Mean-field theory and entanglement in the XY model on a tree of six sites

Each site has a spin ½ with Pauli matrices X, Y, Z, and a string is a product of these. Is the lowest energy of a product of single-site states also a lower bound on the lowest eigenvalue E₀?
  (a) H = −X₁X₂ − 2X₂X₃ − 2X₃X₄ − 2X₄X₅ − 2X₄X₆ − 3Y₁Y₂ − 2Y₂Y₃ − 2Y₃Y₄ − 2Y₄Y₅ − 2Y₄Y₆
  (b) H = −X₁X₂ − 2X₂X₃ − X₃X₄ − X₄X₅ − X₄X₆ − 4Y₁Y₂ − 2Y₂Y₃ − 4Y₃Y₄ − 4Y₄Y₅ − 4Y₄Y₆

Bounds are rounded outwards (lower ones down, upper ones up). Percentages come from the rounded numbers as printed.

(a) Such a product, with Bloch vectors (xᵢ, yᵢ, zᵢ), has the energy E = −x₁x₂ − 2x₂x₃ − 2x₃x₄ − 2x₄x₅ − 2x₄x₆ − 3y₁y₂ − 2y₂y₃ − 2y₃y₄ − 2y₄y₅ − 2y₄y₆. Each vector has length at most 1, so with one Lagrange multiplier for each site,
  L = 3(x₁² + y₁²) + 5(x₂² + y₂²) + 4(x₃² + y₃²) + 6(x₄² + y₄²) + 2(x₅² + y₅²) + 2(x₆² + y₆²) ≤ 22,
and completing the squares gives
  2E + L = 2(−x₄ + x₅)² + 2(−x₄ + x₆)² + 2(−x₃ + x₄)² + 2(−x₂ + x₃)² + 3(y₁ − y₂)² + 2(y₂ − y₃)² + 2(y₃ − y₄)² + 2(−y₄ + y₅)² + 2(y₄ − y₆)² + (1/3)(3x₁ − x₂)² + (8/3)x₂².
So every product of single-site states, and every mixture of them, has E ≥ −11.

Now allow entanglement, and start from the uniform mixture with Y₁Y₂ = Y₂Y₃ = Y₃Y₄ = Y₄Y₅ = Y₄Y₆ = 1. With c = cos θ and s = sin θ, U = exp(iθG/2) has U†PU = cP + i·sPG if P anticommutes with G. Apply U in turn for
  G = Z₄Y₅X₆, c₁ = 15/17, s₁ = 8/17
  G = Z₄X₅Y₆, c₂ = 15/17, s₂ = 8/17
  G = Y₁Z₂X₃, c₃ = 12/13, s₃ = 5/13
  G = Y₂Z₃X₄, c₄ = 12/13, s₄ = 5/13
Only products of the fixed strings have nonzero means in the starting state, so ⟨X₁X₂⟩ = 0, ⟨X₂X₃⟩ = s₃ = 5/13, ⟨X₃X₄⟩ = s₄ = 5/13, ⟨X₄X₅⟩ = s₂ = 8/17, ⟨X₄X₆⟩ = s₁ = 8/17, ⟨Y₁Y₂⟩ = c₃ = 12/13, ⟨Y₂Y₃⟩ = c₄ = 12/13, ⟨Y₃Y₄⟩ = c₁c₂c₃ = 2700/3757, ⟨Y₄Y₅⟩ = c₁c₄ = 180/221, ⟨Y₄Y₆⟩ = c₂c₄ = 180/221. This gives ⟨H⟩ = −2·(5/13) − 2·(5/13) − 2·(8/17) − 2·(8/17) − 3·(12/13) − 2·(12/13) − 2·(2700/3757) − 2·(180/221) − 2·(180/221) ≤ −12.7314. That is 16% deeper than the bound on products. So mean-field theory gives no lower bound, and every ground state is entangled.

On any set of mutually anticommuting strings P, Σ⟨P⟩² ≤ 1, because the operator Σ⟨P⟩P has the mean Σ⟨P⟩² and squares to that same number. These inequalities can be added with weights. The weighted sets
  8 × {X₂X₃, Y₁Y₂}
  3 × {X₁X₂, Y₂Y₃}
  3 × {X₃X₄, Y₂Y₃}
  5 × {X₄X₅, Y₃Y₄}
  1 × {X₄X₆, Y₃Y₄}
  6 × {X₄X₆, Y₄Y₅}
  4 × {X₃X₄, Y₄Y₆}
  2 × {X₄X₅, Y₄Y₆}
add up to 3⟨X₁X₂⟩² + 8⟨X₂X₃⟩² + 7⟨X₃X₄⟩² + 7⟨X₄X₅⟩² + 7⟨X₄X₆⟩² + 8⟨Y₁Y₂⟩² + 6⟨Y₂Y₃⟩² + 6⟨Y₃Y₄⟩² + 6⟨Y₄Y₅⟩² + 6⟨Y₄Y₆⟩² ≤ 32. By Cauchy–Schwarz, with each squared coupling divided by its coefficient in that sum,
  ⟨H⟩² ≤ 32·(1/3 + 4/8 + 4/7 + 4/7 + 4/7 + 9/8 + 4/6 + 4/6 + 4/6 + 4/6) = 1420/7,
so all states have ⟨H⟩ ≥ −14.2428.

Hence −14.2428 ≤ E₀ ≤ −12.7314, a gap of 12% of the trial energy's depth below the spectrum's mean (at 0). Numerically (uncertified) E₀ ≈ −13.3361, so the lower bound has 60% of the slack.

(b) Here E = −x₁x₂ − 2x₂x₃ − x₃x₄ − x₄x₅ − x₄x₆ − 4y₁y₂ − 2y₂y₃ − 4y₃y₄ − 4y₄y₅ − 4y₄y₆. With
  L = 4(x₁² + y₁²) + 6(x₂² + y₂²) + 6(x₃² + y₃²) + 12(x₄² + y₄²) + 4(x₅² + y₅²) + 4(x₆² + y₆²) ≤ 36,
we have
  2E + L = 4(y₁ − y₂)² + 2(y₂ − y₃)² + 4(y₃ − y₄)² + 4(−y₄ + y₅)² + 4(y₄ − y₆)² + (1/4)(4x₁ − x₂)² + (1/4)(−x₄ + 4x₅)² + (1/4)(−x₄ + 4x₆)² + (1/92)(23x₂ − 8x₃)² + (1/46)(−2x₃ + 23x₄)² + (120/23)x₃².
So every product of single-site states has E ≥ −18.

Now allow entanglement, and take these blocks side by side (unnormalized, with Z = 1 on ↑):
  3i|↑↑↑⟩ + 4|↑↑↓⟩ + 6|↑↓↑⟩ − 5i|↑↓↓⟩ + 5|↓↑↑⟩ − 6i|↓↑↓⟩ − 4i|↓↓↑⟩ − 3|↓↓↓⟩ on sites 1, 2 and 3, with ⟨X₃⟩ = 0, ⟨Y₃⟩ = −42/43, ⟨X₁X₂⟩ = 18/43, ⟨Y₁Y₂⟩ = 42/43, ⟨X₂X₃⟩ = 9/43, ⟨Y₂Y₃⟩ = 39/43
  5i|↑↑↑⟩ + 6|↑↑↓⟩ + 6|↑↓↑⟩ − 7i|↑↓↓⟩ + 7|↓↑↑⟩ − 6i|↓↑↓⟩ − 6i|↓↓↑⟩ − 5|↓↓↓⟩ on sites 4, 5 and 6, with ⟨X₄⟩ = 0, ⟨Y₄⟩ = −71/73, ⟨X₄X₅⟩ = ⟨X₄X₆⟩ = 12/73, ⟨Y₄Y₅⟩ = ⟨Y₄Y₆⟩ = 72/73
A term's mean is the product of its parts' means in the blocks. This gives ⟨H⟩ = −18/43 − 2·(9/43) − 12/73 − 12/73 − 4·(42/43) − 2·(39/43) − 4·(−42/43)·(−71/73) − 4·(72/73) − 4·(72/73) ≤ −18.5772. That is 3.2% deeper than the bound on products, so the ground state is entangled.

The weighted sets
  4 × {X₂X₃, Y₁Y₂}
  2 × {X₁X₂, Y₂Y₃}
  2 × {X₂X₃, Y₃Y₄}
  2 × {X₄X₅, Y₃Y₄}
  1 × {X₃X₄, Y₄Y₅}
  3 × {X₄X₆, Y₄Y₅}
  2 × {X₃X₄, Y₄Y₆}
  2 × {X₄X₅, Y₄Y₆}
add up to 2⟨X₁X₂⟩² + 6⟨X₂X₃⟩² + 3⟨X₃X₄⟩² + 4⟨X₄X₅⟩² + 3⟨X₄X₆⟩² + 4⟨Y₁Y₂⟩² + 2⟨Y₂Y₃⟩² + 4⟨Y₃Y₄⟩² + 4⟨Y₄Y₅⟩² + 4⟨Y₄Y₆⟩² ≤ 18. By Cauchy–Schwarz,
  ⟨H⟩² ≤ 18·(1/2 + 4/6 + 1/3 + 1/4 + 1/3 + 16/4 + 4/2 + 16/4 + 16/4 + 16/4) = 723/2,
so all states have ⟨H⟩ ≥ −√1446/2 ≥ −19.0132.

Hence −19.0132 ≤ E₀ ≤ −18.5772, a gap of 2.3% of the trial energy's depth below the spectrum's mean (at 0). Numerically E₀ ≈ −18.6739, so the lower bound has 78% of the slack.